Bounds on an excitation energy: 7 electrons in 6 orbitals of the radical [N]=CN=NO with its N4–O bond stretched to 2.20 Å

The radical CH₂N₃O (SMILES [N]=CN=NO, with its heavy atoms numbered from the left), with its N4–O bond stretched from 1.37 to 2.20 Å. Bond lengths in Å: O–H7 0.97. We keep 7 electrons in 6 localized ROHF/6-31G* orbitals of the doublet, and freeze the other 30. Filled in the mean field: 1 = σ(O–H7), 2 = sp(N1), 3 = σ(N4–O). Half filled: 4 = p(N1). Empty: 5 = σ*(N4–O), 6 = σ*(O–H7).
H = Σ h_pq E_pq + ½ Σ (pq|rs) (E_pq E_rs − δ_qr E_ps), where E_pq = a†_p↑ a_q↑ + a†_p↓ a_q↓. It is defined by these rounded integrals, in millihartree, with h_pq = h_qp and (pq|rs) = (qp|rs) = (rs|pq). Any others are small, and are set to zero.
h11 = −2991, h22 = −2480, h33 = −2255, h44 = −2154, h55 = −1892, h66 = −1759, h12 = −1, h13 = −59, h14 = −4, h15 = 41, h16 = −302, h23 = −3, h24 = 17, h25 = 2, h34 = −12, h35 = 334, h36 = 4, h45 = 40, h46 = 1, h56 = 11
(11|11) = 847, (11|22) = 96, (11|33) = 476, (11|44) = 107, (11|55) = 382, (11|66) = 707, (22|22) = 766, (22|33) = 125, (22|44) = 607, (22|55) = 144, (22|66) = 93, (33|33) = 514, (33|44) = 142, (33|55) = 478, (33|66) = 414, (44|44) = 635, (44|55) = 166, (44|66) = 103, (55|55) = 522, (55|66) = 338, (66|66) = 667
(13|13) = 35, (15|15) = 21, (16|16) = 180, (24|24) = 86, (34|34) = 4, (35|35) = 197, (36|36) = 16, (45|45) = 5, (56|56) = 11
(11|13) = −4, (11|15) = −7, (11|16) = 97, (11|23) = 4, (11|25) = −5, (11|34) = 34, (11|35) = −189, (11|36) = 10, (11|45) = −30, (11|56) = 7, (22|16) = 4, (22|25) = 10, (22|34) = −25, (22|35) = 24, (22|45) = 28, (33|13) = 22, (33|15) = −15, (33|16) = 103, (33|24) = −5, (33|25) = −6, (33|34) = 22, (33|35) = −62, (33|36) = −7, (33|45) = −28, (33|56) = 5, (44|16) = 6, (44|25) = 6, (44|34) = −27, (44|35) = 29, (44|45) = 29, (55|13) = 16, (55|15) = −10, (55|16) = 80, (55|24) = −6, (55|25) = −6, (55|34) = 10, (55|35) = 41, (55|36) = −8, (55|45) = −22, (55|56) = 4, (66|13) = −12, (66|16) = 24, (66|25) = −4, (66|34) = 28, (66|35) = −153, (66|36) = 10, (66|45) = −25, (66|56) = 9
(13|14) = 4, (13|15) = −27, (13|16) = 12, (13|36) = 15, (13|56) = −15, (15|16) = −5, (15|36) = −13, (15|56) = 13, (16|34) = 10, (16|35) = −69, (16|36) = −15, (16|45) = −9, (16|56) = 6, (24|25) = 5, (34|35) = −21, (35|45) = 10, (35|56) = −6, (36|56) = −12

How far is the second doublet level above the first, and what is that state made of? Answer with proved bounds. The answer is for this Hamiltonian, not the real molecule. The exact low levels and their states were computed first, by diagonalization. No proof relies on them, but they were used to pose the problem, and help to choose where to start, which bounds to try or keep and when to stop. A ket such as |22udu0⟩ is the normalized, spin-adapted configuration with those occupations n1, n2, …, where u and d are single electrons that raise and lower the running spin by ½ (Condon–Shortley phases, creators in orbital order). Numbers are shown rounded, so 0.00 need not be exactly zero, and bounds are rounded outwards. Any number whose inputs aren't all shown comes from unrounded values, and a list of the lowest or largest may stop within a tie.

Setting up
E₁ ≤ E₂ ≤ … are the levels of H on the 210 doublet configurations of 7 electrons.
Measure energies from ⟨222u00|H|222u00⟩ = −11139. The mean field of |222u00⟩, F_pq = h_pq + Σ_r n_r [(pq|rr) − ½(pr|rq)], has F11 = −928, F22 = −708, F33 = −434, F44 = −214.5, F55 = 61.5, F66 = 576, F13 = −41, F34 = 10.5, F45 = 10.5 and F56 = 40, with the rest at most 7 in size.
The lowest diagonal energies:
  |222u00⟩ at 0
  ⟨22udu0|H|22udu0⟩ = F55 − F33 − (33|55) + 1.5(34|34) + ½(35|35) = 61.5 + 434 − 478 + 1.5·4 + ½·197 = 122 (σ(N4–O) → σ*(N4–O))
  ⟨2u2200|H|2u2200⟩ = F44 − F22 + ½(44|44) − (22|44) + ½(24|24) = −214.5 + 708 + ½·635 − 607 + ½·86 = 247 (sp(N1) → p(N1))

A lower bound on E₃
The bootstrap with a penalty was tried first, without success. Bounds on E₃, E₄, E₅ and E₆ were sought with four model spaces from a greedy search, and the one below was picked for a wide gap, favouring fewer states to follow. Gershgorin's theorem, with positive weights w, comes from a square (w_g c_f ± w_f c_g)² in the amplitudes of each two coupled configurations. Outside a chosen model space, it puts H above the diagonal matrix G_f = H_ff − R_f/w_f, with R_f = Σ |H_fg| w_g over the others outside. If the model space has m configurations, then by min-max level m + 1 is at least the lowest row G_f.
Take |222u00⟩ and |22udu0⟩ as the model space. Equal weights give:
  |2u2200⟩: 247 − (197 to |2u0220⟩ + 180 to |0u2202⟩ + 79 to |uuu2dd⟩ + 342 to 31 others) = −551
  |22uud0⟩: 316 − (180 to |02uud2⟩ + 124 to |220u20⟩ + 97 to |u20u2d⟩ + 564 to 38 others) = −649
  |2ud2u0⟩: 367.5 − (180 to |0ud2u2⟩ + 170.6 to |2uu2d0⟩ + 75 to |2u0220⟩ + 531 to 42 others) = −589
The other 205 rows are at least −585. So E₃ ≥ −649. No weights can lift every row above a configuration's second-order energy, the lowest root of t = H_ff − Σ H_fg²/(H_gg − t), since each neighbour g needs w_g ≥ |H_fg| w_f/(H_gg − t). The lowest root, for |2u2200⟩, is t = 247 − 197²/(765 − t) − 180²/(2299 − t) − 75.5²/(1453.5 − t) − … = 155. The true limit for weights is 63 (computed), the lowest level outside the model space if every coupling is made negative. To reach a target t, start at w = 1 and keep raising each weight to the first whole number above R_f/(H_ff − t).
Take the target t = 50, which bisection finds to be the highest multiple of 10 that weights of up to 200 reach. 31 rows fall short, the worst needing 798/197 = 4.1 for |2u2200⟩, 965/266 = 3.6 for |22uud0⟩ and 957/317.5 = 3.0 for |2ud2u0⟩. The weights settle at 99 for |2u2200⟩; 68 for |2ud2u0⟩; 58 for |2u0220⟩; 57 for |2uu2d0⟩; 46 for |22uud0⟩; 29 for |220u20⟩; 27 for |22u200⟩; 2 to 20 for 136 more; 1 elsewhere. For example:
  |2u2200⟩: 247 − (197·58 to |2u0220⟩ + 180·13 to |0u2202⟩ + 5719 to 32 others)/99 = 50
  |2ud2u0⟩: 367.5 − (170.6·57 to |2uu2d0⟩ + 75·58 to |2u0220⟩ + 7471 to 43 others)/68 = 51
So E₃ ≥ 50.

Trial states for E₁ and E₂
The eigenvalues θ₁ ≤ θ₂ ≤ … of H in a trial space of selected configurations (Ritz values) bound the levels from above. Their unit vectors φ_k, with the largest coefficient positive, have residuals r_k = (H − θ_k)φ_k outside that space. Select |222u00⟩ and |22udu0⟩, and follow two states. Their matrix's lower triangle:
  |222u00⟩: 0
  |22udu0⟩: 1.4, 122
Then θ = (0.0, 122.02) and |r|² = (90100, 84300). Here φ₁ = 1.00|222u00⟩ − 0.01|22udu0⟩; φ₂ = 1.00|22udu0⟩ + 0.01|222u00⟩. Lehmann's bound is Temple's for m states at once. If level m + 1 is at least β > θ_m, then levels 1 to m are at least the eigenvalues, in order, of the matrix L_kl = θ_k δ_kl − r_k·r_l/√((β − θ_k)(β − θ_l)). With β = 50, which isn't above θ₂, there's no bound yet.
Large residuals:
  |22u200⟩: H_ff = 397, r₁ = 3.6, r₂ = −1.00·52 + 0.012·3 = −52
  |22uud0⟩: H_ff = 316, r₁ = 0.52, r₂ = 1.00·166 + 0.012·2.4 = 166
  |220u20⟩: H_ff = 509, r₁ = 1.00·197 + 0.012·71 = 198, r₂ = −69
  |u22u0d⟩: H_ff = 1067, r₁ = 0.69, r₂ = −1.00·60 = −60
  |u20u2d⟩: H_ff = 1603, r₁ = 0.56, r₂ = −1.00·48 = −48
  |022u02⟩: H_ff = 2054, r₁ = 1.00·180 = 180, r₂ = 2.1
  |02udu2⟩: H_ff = 2203, r₁ = −2.1, r₂ = 1.00·180 = 180
Add all but |u22u0d⟩ and |u20u2d⟩, the best five of these for the windows on E₁ and E₂. Then θ = (−85.9, 4.6) and |r|² = (15200, 18200). With β = 50, L11 = −85.9 − 15174/135.9 = −197.6, L22 = 4.62 − 18153/45.38 = −395.4 and L12 = 1020/√(135.9·45.38) = 13. Its eigenvalues give E₁ ≥ −397 and E₂ ≥ −197. Choosing by |r₂| gives θ = (−72.8, 4.6), |r|² = (42200, 18300), E₁ ≥ −423, E₂ ≥ −393. From here, aim for a window of at most 1 on E₂ − E₁.
Large residuals:
  |2220u0⟩: H_ff = 430, r₁ = −12, r₂ = 41
  |22ud0u⟩: H_ff = 610, r₁ = −7.5, r₂ = 30
  |22u020⟩: H_ff = 665, r₁ = −15, r₂ = 24
  |u2duud⟩: H_ff = 1077.5, r₁ = 54, r₂ = −13
  |u2dudu⟩: H_ff = 1076.5, r₁ = −31, r₂ = −29
  |02u202⟩: H_ff = 2548, r₁ = −3.4, r₂ = 33
  |02uud2⟩: H_ff = 2397, r₁ = −8.8, r₂ = −98
  |020u22⟩: H_ff = 2617, r₁ = −76, r₂ = 7.4
This step's goal is to bring the window on E₁ below 0.46. Steps of up to six configurations were tried, but the best of each size falls short of that. Add all but |22ud0u⟩ and |22u020⟩, the best six of these for the windows on E₁ and E₂. Then θ = (−92.0, −4.7) and |r|² = (3950, 4990). With β = 50, L11 = −91.96 − 3950/142 = −119.8, L22 = −4.7 − 4990/54.7 = −96 and L12 = 991/√(142·54.7) = 11.2. Its eigenvalues give E₁ ≥ −124.3 and E₂ ≥ −92. Choosing by |r₂| gives θ = (−87.5, −6.8), |r|² = (13500, 3750), E₁ ≥ −186.9, E₂ ≥ −71.6.
The largest |r| are 32 on |2202u0⟩, 29 on |22ud0u⟩ and 24 on |22u020⟩. Totals above each cut:
  above 20: six configurations, gain 2.4, 3.3, share 60%, 42%
  above 10: 17 configurations, gain 3.3, 5.0, share 83%, 80%
  above 5: 37 configurations, gain 3.7, 5.7, share 97%, 97%
  above 3: 47 configurations, gain 3.8, 5.8, share 99.5%, 99.3%
Here the gains are second-order estimates, and the shares are parts of |r|², for each state in turn. This step's goal is to bring the window on E₂ below 0.46. Of the cuts on |r| that were tried (30, 20, 10, 5, 3 and 2), take the highest that meets the goal. Add all above 2, and then any whose new residuals are above it, which takes the trial space from 13 to 77 configurations. Then θ = (−95.896, −10.741) and |r|² = (18.9, 26.3). With β = 50, L11 = −95.8959 − 18.9/146 = −96.025, L22 = −10.741 − 26.3/60.7 = −11.174 and L12 = 1.01/√(146·60.7) = 0.011. Its eigenvalues give E₁ ≥ −96.026 and E₂ ≥ −11.18.

Result
E₂ lies in [−11.18, −10.741] and E₁ lies in [−96.026, −95.895]. So the excitation energy, E₂ − E₁, is between −11.18 + 95.895 = 84.715 and −10.741 + 96.026 = 85.285, or in [2.305, 2.321] eV. Diagonalization gives E₂ − E₁ = 85.15 (computed).

The state of E₂
Here φ₁ = 0.93|222u00⟩ − 0.34|220u20⟩ − 0.08|22udu0⟩ − 0.08|022u02⟩ + …; φ₂ = 0.84|22udu0⟩ − 0.49|22uud0⟩ + 0.16|22u200⟩ − 0.10|2220u0⟩ + …. As E₁ ≤ −95.895 and E₃ ≥ 50, every other level is at least 60.7 from θ₂. The part of φ₂ on those levels is then at most |r| over that distance, so φ₂ is within arcsin(5.13/60.7) = 0.085 radians of the true state. Angles obey the triangle inequality, so in the true state these configurations have the weights:
  |22udu0⟩: cos²(arccos 0.843 ± 0.085), in [0.63, 0.79]
  |22uud0⟩: cos²(arccos 0.486 ± 0.085), in [0.16, 0.32]
  |22u200⟩: cos²(arccos 0.159 ± 0.085), in [0.00, 0.06]

A second case: 6 electrons in a singlet, with the same Hamiltonian

How far is the second singlet level above the first, and what is that state made of? Answer with proved bounds. Again the exact levels and states were used to pose the problem, and help to choose where to start, which bounds to try or keep and when to stop.

Setting up
E₁ ≤ E₂ ≤ … are the levels of H on the 175 singlet configurations of 6 electrons.
Measure energies from ⟨22ud00|H|22ud00⟩ = −10699. The mean field of |22ud00⟩ has F11 = −1386.5, F22 = −833, F33 = −691, F44 = −354.5, F55 = −318, F66 = 170, F13 = −52, F15 = 19, F16 = −95.5, F24 = 12, F35 = 29, F45 = 28 and F56 = 35, with the rest at most 8.5 in size.
The lowest diagonal energies:
  |22ud00⟩ at 0
  ⟨222000|H|222000⟩ = F33 − F44 + ½(33|33) + ½(44|44) − (33|44) − (34|34) = −691 + 354.5 + ½·514 + ½·635 − 142 − 4 = 92 (p(N1) → σ(N4–O))
  ⟨2ud200|H|2ud200⟩ = F44 − F22 + ½(44|44) − (22|44) + ½(24|24) − 1.5(34|34) = −354.5 + 833 + ½·635 − 607 + ½·86 − 1.5·4 = 226 (sp(N1) → p(N1))
  |220ud0⟩ at 252

A lower bound on E₃
Onsager's argument, a short sum of squares and the bootstrap with a penalty were tried first, without success. Bounds on E₃, E₄, E₅ and E₆ were sought with five model spaces from a greedy search, and the one below was picked for a wide gap, favouring fewer states to follow.
Take |22ud00⟩ and |222000⟩ as the model space. Equal weights give:
  |2ud200⟩: 226 − (180 to |0ud202⟩ + 124 to |uud20d⟩ + 69 to |uu02dd⟩ + 509 to 28 others) = −656
  |220ud0⟩: 252 − (180 to |020ud2⟩ + 152 to |u20udd⟩ + 85 to |220200⟩ + 524 to 25 others) = −689
  |2udud0⟩: 372.5 − (241.6 to |2uudd0⟩ + 180 to |0udud2⟩ + 60 to |uu2d0d⟩ + 646 to 45 others) = −755
The other 170 rows are at least −673. So E₃ ≥ −755. The lowest root, for |2ud200⟩, is t = 226 − 180²/(2383 − t) − 65²/(481 − t) − 124²/(1371.5 − t) − … = 164. The true limit for weights is 30 (computed).
Take the target t = 20, which bisection finds to be the highest multiple of 5 that weights of up to 200 reach. 21 rows fall short, the worst needing 882/206 = 4.3 for |2ud200⟩, 941/232 = 4.1 for |220ud0⟩ and 1127/352.5 = 3.2 for |2udud0⟩. The weights settle at 113 for |2ud200⟩; 109 for |2udud0⟩; 81 for |2uudd0⟩; 72 for |2u2d00⟩; 70 for |220ud0⟩; 60 for |u22d00⟩; 53 for |2u02d0⟩; 2 to 48 for 122 more; 1 elsewhere. For example:
  |2ud200⟩: 226 − (65·53 to |2u02d0⟩ + 124·25 to |uud20d⟩ + 16611 to 29 others)/113 = 21
  |2udud0⟩: 372.5 − (242·81 to |2uudd0⟩ + 24·113 to |2ud200⟩ + 16115 to 46 others)/109 = 20
So E₃ ≥ 20.

Trial states for E₁ and E₂
Select |22ud00⟩ and |222000⟩, and follow two states. Their matrix's lower triangle:
  |22ud00⟩: 0
  |222000⟩: 33.94, 92
Then θ = (−11.17, 103.2) and |r|² = (72600, 96800). Here φ₁ = 0.95|22ud00⟩ − 0.31|222000⟩; φ₂ = 0.95|222000⟩ + 0.31|22ud00⟩. With β = 20, which isn't above θ₂, there's no bound yet.
Large residuals:
  |220020⟩: H_ff = 554, r₁ = −48, r₂ = 0.95·197 + 0.31·14.1 = 192
  |202200⟩: H_ff = 717, r₁ = −27, r₂ = 0.95·86 = 82
  |u2ud0d⟩: H_ff = 1116, r₁ = −0.95·108 − 0.31·17 = −108, r₂ = −17
  |u2u0dd⟩: H_ff = 1480, r₁ = 20, r₂ = −0.95·97 − 0.31·11 = −96
  |u2d0ud⟩: H_ff = 1158, r₁ = −20, r₂ = 0.95·82 + 0.31·6.4 = 80
  |022002⟩: H_ff = 2154, r₁ = −56, r₂ = 0.95·180 = 171
  |02ud02⟩: H_ff = 2159, r₁ = 0.95·180 = 171, r₂ = 56
Add all but |u2ud0d⟩ and |u2u0dd⟩, the best five of these for the windows on E₁ and E₂. Then θ = (−38.3, 16.3) and |r|² = (28400, 22200). With β = 20, L11 = −38.29 − 28440/58.29 = −526.2, L22 = 16.278 − 22180/3.722 = −5943 and L12 = −5110/√(58.29·3.722) = −347. Its eigenvalues give E₁ ≥ −5970 and E₂ ≥ −505. Choosing by |r₂| gives θ = (−30.7, 23.0), |r|² = (44700, 44000), no bound. From here, aim for a window of at most 2 on E₂ − E₁.
Large residuals:
  |22u0d0⟩: H_ff = 480, r₁ = 32, r₂ = −71
  |200220⟩: H_ff = 1197, r₁ = 29, r₂ = −41
  |u2ud0d⟩: H_ff = 1116, r₁ = −78, r₂ = −47
  |u2du0d⟩: H_ff = 986, r₁ = 63, r₂ = 41
  |u2u0dd⟩: H_ff = 1480, r₁ = 15, r₂ = −23
  |u20udd⟩: H_ff = 1398, r₁ = −50, r₂ = −35
  |u20dud⟩: H_ff = 1214, r₁ = 44, r₂ = 33
  |020022⟩: H_ff = 2670, r₁ = 44, r₂ = −65
This step's goal is to bring the window on E₁ below 0.92. Steps of up to six configurations were tried, but the best of each size falls short of that. Add all but |u2u0dd⟩ and |u20dud⟩, the best six of these for the windows on E₁ and E₂. Then θ = (−51.3, −1.9) and |r|² = (10700, 6640). With β = 20, L11 = −51.33 − 10715/71.33 = −201.55, L22 = −1.944 − 6641/21.944 = −304.6 and L12 = −2220/√(71.33·21.944) = −56. Its eigenvalues give E₁ ≥ −330 and E₂ ≥ −177.
The largest |r| are 53 on |220ud0⟩, 37 on |u20dud⟩ and 32 on |u22d00⟩. Totals above each cut:
  above 20: 10 configurations, gain 14, 3.6, share 76%, 60%
  above 10: 22 configurations, gain 16, 5.3, share 94%, 89%
  above 5: 32 configurations, gain 16, 6.0, share 99%, 98%
  above 2: 43 configurations, gain 16, 6.0, share 99.8%, 99.5%
This step's goal is to bring the window on E₁ below 0.92. Of the cuts on |r| that were tried (50, 30, 20, 10, 5 and 3), take the highest that meets the goal. Add all above 3, and then any whose new residuals are above it, which takes the trial space from 13 to 63 configurations. Then θ = (−70.75, −8.05) and |r|² = (76.6, 85.2). With β = 20, L11 = −70.751 − 76.64/90.75 = −71.596, L22 = −8.049 − 85.2/28.05 = −11.09 and L12 = 11.6/√(90.75·28.05) = 0.23. Its eigenvalues give E₁ ≥ −71.60 and E₂ ≥ −11.09.
The largest |r| are 2.9 on |0u02d2⟩, 2.6 on |u202d0⟩ and 2.5 on |20ud20⟩. This step's goal is to bring the window on E₂ below 1.1. Of the cuts on |r| that were tried (2 and 1), take the highest that meets the goal. Add all above 1, and then any whose new residuals are above it, which takes the trial space from 63 to 94 configurations. Then θ = (−70.800, −8.102) and |r|² = (7.35, 8.77). With β = 20, L11 = −70.7999 − 7.35/90.8 = −70.8808, L22 = −8.1023 − 8.77/28.1 = −8.4144 and L12 = −1.41/√(90.8·28.1) = −0.028. Its eigenvalues give E₁ ≥ −70.881 and E₂ ≥ −8.415.

Result
E₂ lies in [−8.415, −8.102] and E₁ lies in [−70.881, −70.799]. So the excitation energy, E₂ − E₁, is between −8.415 + 70.799 = 62.384 and −8.102 + 70.881 = 62.779, or in [1.697, 1.709] eV. Diagonalization gives E₂ − E₁ = 62.696 (computed).

The state of E₂
Here φ₁ = 0.79|22ud00⟩ − 0.53|222000⟩ − 0.20|220ud0⟩ + 0.17|220020⟩ + …; φ₂ = 0.73|222000⟩ + 0.56|22ud00⟩ − 0.31|220020⟩ + 0.17|22u0d0⟩ + …. As E₁ ≤ −70.799 and E₃ ≥ 20, every other level is at least 28.1 from θ₂. The part of φ₂ on those levels is then at most |r| over that distance, so φ₂ is within arcsin(2.96/28.1) = 0.11 radians of the true state. Angles obey the triangle inequality, so in the true state these configurations have the weights:
  |222000⟩: cos²(arccos 0.728 ± 0.11), in [0.42, 0.64]
  |22ud00⟩: cos²(arccos 0.562 ± 0.11), in [0.21, 0.43]
  |220020⟩: cos²(arccos 0.309 ± 0.11), in [0.04, 0.17]